Sharing the kinetic energy among the terms of the potential −0.25/r^(3/2) + 0.5 ln r + r^(3/2)

In the continuum in three dimensions, H = −∇² + V(r) (ħ = 1, mass ½), with V(r) = −0.25/r^(3/2) + 0.5 ln r + r^(3/2). Bound the lowest level E for ℓ = 1, ℓ = 3 and ℓ = 5 by splitting H into three one-term problems. Errors, in brackets, are relative to the kinetic energy.

Bounds are rounded outwards (lower ones down, upper ones up), and the scaled levels ε are rounded down. Errors come from the printed numbers.

Give each term a share x of T = −∇². The lowest level of a sum is at least the sum of the lowest levels, which by scaling are 0.00390625ε/x³ for −0.25/r^(3/2), 0.5[ε − ½ ln(0.5/x)] for 0.5 ln r and x^(3/7) ε for r^(3/2). Each ε is the level for coefficients of unit size. It depends on λ, where the centrifugal term is (λ² − ¼)/r². Validated node counts bound ε from below. The best shares make ⟨T⟩ equal in the pieces' own ground states. Next, λ²/r² can have its own shares y, so that a piece's kinetic part is proportional to x(−d²/dr² − 1/(4r²)) + yλ²/r², and its own λ is λ√(y/x). The best y make the pieces agree on ⟨1/r²⟩ too. Moments are uncertified, as is a piece's slack, which is its energy in the true state minus its lowest level. Errors are measured from the middle of the true level's interval.

For ℓ = 1, λ = 1.5, and the true level has 4.342744 < E < 4.342745, ⟨T⟩ ≈ 2.04 and ⟨1/r²⟩ ≈ 0.571. With ε = −0.00265371, 1.64114 and 4.25082, equal shares give −0.0003 + 0.719 + 2.655, or E ≥ 3.37 (48%), and ⟨T⟩ ≈ 0.00252, 0.750 and 3.41. Shares 0.0624, 0.122 and 0.8156 give −0.0427 + 0.4679 + 3.8952, or E ≥ 4.320 (1.1%), with ⟨T⟩ ≈ 2.05, 2.05 and 2.05, and ⟨1/r²⟩ ≈ 0.743, 0.615 and 0.559. With both kinds of share:
term | x | y | own λ | ε | level | ⟨1/r²⟩ | share of slack
−0.25/r^(3/2) | 0.013 | 0.082 | 3.7673 | −0.0000216293 | −0.03846 | 0.572 | 41%
0.5 ln r | 0.093 | 0.14 | 1.8404 | 1.78385 | 0.47142 | 0.571 | 49%
r^(3/2) | 0.894 | 0.778 | 1.3993 | 4.10017 | 3.90793 | 0.572 | 10%
This sums to E ≥ 4.3408 (0.095%), so y removes 91% of the error. The radial function r exp(−½(r/b)²) has ⟨H⟩ ≈ 2.5/b² − 0.172842/b^(3/2) + 0.175789 + 0.5 ln b + 1.917686b^(3/2). At b = 1.11 that is 2.02906 − 0.14780 + 0.22797 + 2.24265, so E ≤ 4.3519 (0.45%). The radial function r exp(−½(r/b)^1.8) has ⟨H⟩ ≈ 1.974843/b² − 0.148539/b^(3/2) + 0.230829 + 0.5 ln b + 2.287436b^(3/2). At b = 0.984 that is 2.039588 − 0.152177 + 0.222764 + 2.232758, so E ≤ 4.34294 (0.0096%).

For ℓ = 3, λ = 3.5, and the true level has 7.463007 < E < 7.463008, ⟨T⟩ ≈ 3.22 and ⟨1/r²⟩ ≈ 0.209. With ε = −0.000032362, 2.28414 and 7.10007, equal shares give −3×10⁻⁶ + 1.041 + 4.434, or E ≥ 5.47 (62%), and ⟨T⟩ ≈ 0.0000307, 0.750 and 5.70. Shares 0.0185, 0.0776 and 0.9039 give −0.01997 + 0.67631 + 6.79919, or E ≥ 7.4555 (0.23%), with ⟨T⟩ ≈ 3.24, 3.22 and 3.22, and ⟨1/r²⟩ ≈ 0.240, 0.218 and 0.207. With both kinds of share:
term | x | y | own λ | ε | level | ⟨1/r²⟩
−0.25/r^(3/2) | 0.0031 | 0.0212 | 9.1528 | −0.000000143015 | −0.018752 | 0.209
0.5 ln r | 0.051 | 0.0845 | 4.5052 | 2.4981 | 0.678354 | 0.209
r^(3/2) | 0.9459 | 0.8943 | 3.4032 | 6.96715 | 6.803041 | 0.209
This sums to E ≥ 7.46264 (0.011%), so y removes 95% of the error. The radial function r³ exp(−½(r/b)^1.8) has ⟨H⟩ ≈ 3.3544073/b² − 0.0773547/b^(3/2) + 0.418366 + 0.5 ln b + 3.772089b^(3/2). At b = 1.02 that is 3.224152 − 0.075091 + 0.428267 + 3.885816, so E ≤ 7.46315 (0.0044%).

For ℓ = 5, λ = 5.5, and the true level has 10.268145 < E < 10.268146, ⟨T⟩ ≈ 4.35 and ⟨1/r²⟩ ≈ 0.123. With ε = −0.00000262734, 2.67263 and 9.76623, equal shares give −3×10⁻⁷ + 1.235 + 6.099, or E ≥ 7.33 (68%), and ⟨T⟩ ≈ 2.49×10⁻⁶, 0.750 and 7.84. Shares 0.00917, 0.0574 and 0.93343 give −0.01331 + 0.79517 + 9.48211, or E ≥ 10.2639 (0.098%), with ⟨T⟩ ≈ 4.35, 4.36 and 4.35, and ⟨1/r²⟩ ≈ 0.135, 0.127 and 0.123. With both kinds of share:
term | x | y | own λ | ε | level | ⟨1/r²⟩
−0.25/r^(3/2) | 0.0015 | 0.01 | 14.201 | −0.0000000110992 | −0.012846 | 0.124
0.5 ln r | 0.036 | 0.061 | 7.1594 | 2.90941 | 0.796933 | 0.123
r^(3/2) | 0.9625 | 0.929 | 5.4034 | 9.64054 | 9.483909 | 0.123
This sums to E ≥ 10.26799 (0.0036%), so y removes 96% of the error. The radial function r⁵ exp(−½(r/b)^1.8) has ⟨H⟩ ≈ 4.664795/b² − 0.0538751/b^(3/2) + 0.52953815 + 0.5 ln b + 5.1457543b^(3/2). At b = 1.04 that is 4.312865 − 0.050797 + 0.549149 + 5.457567, so E ≤ 10.26879 (0.015%).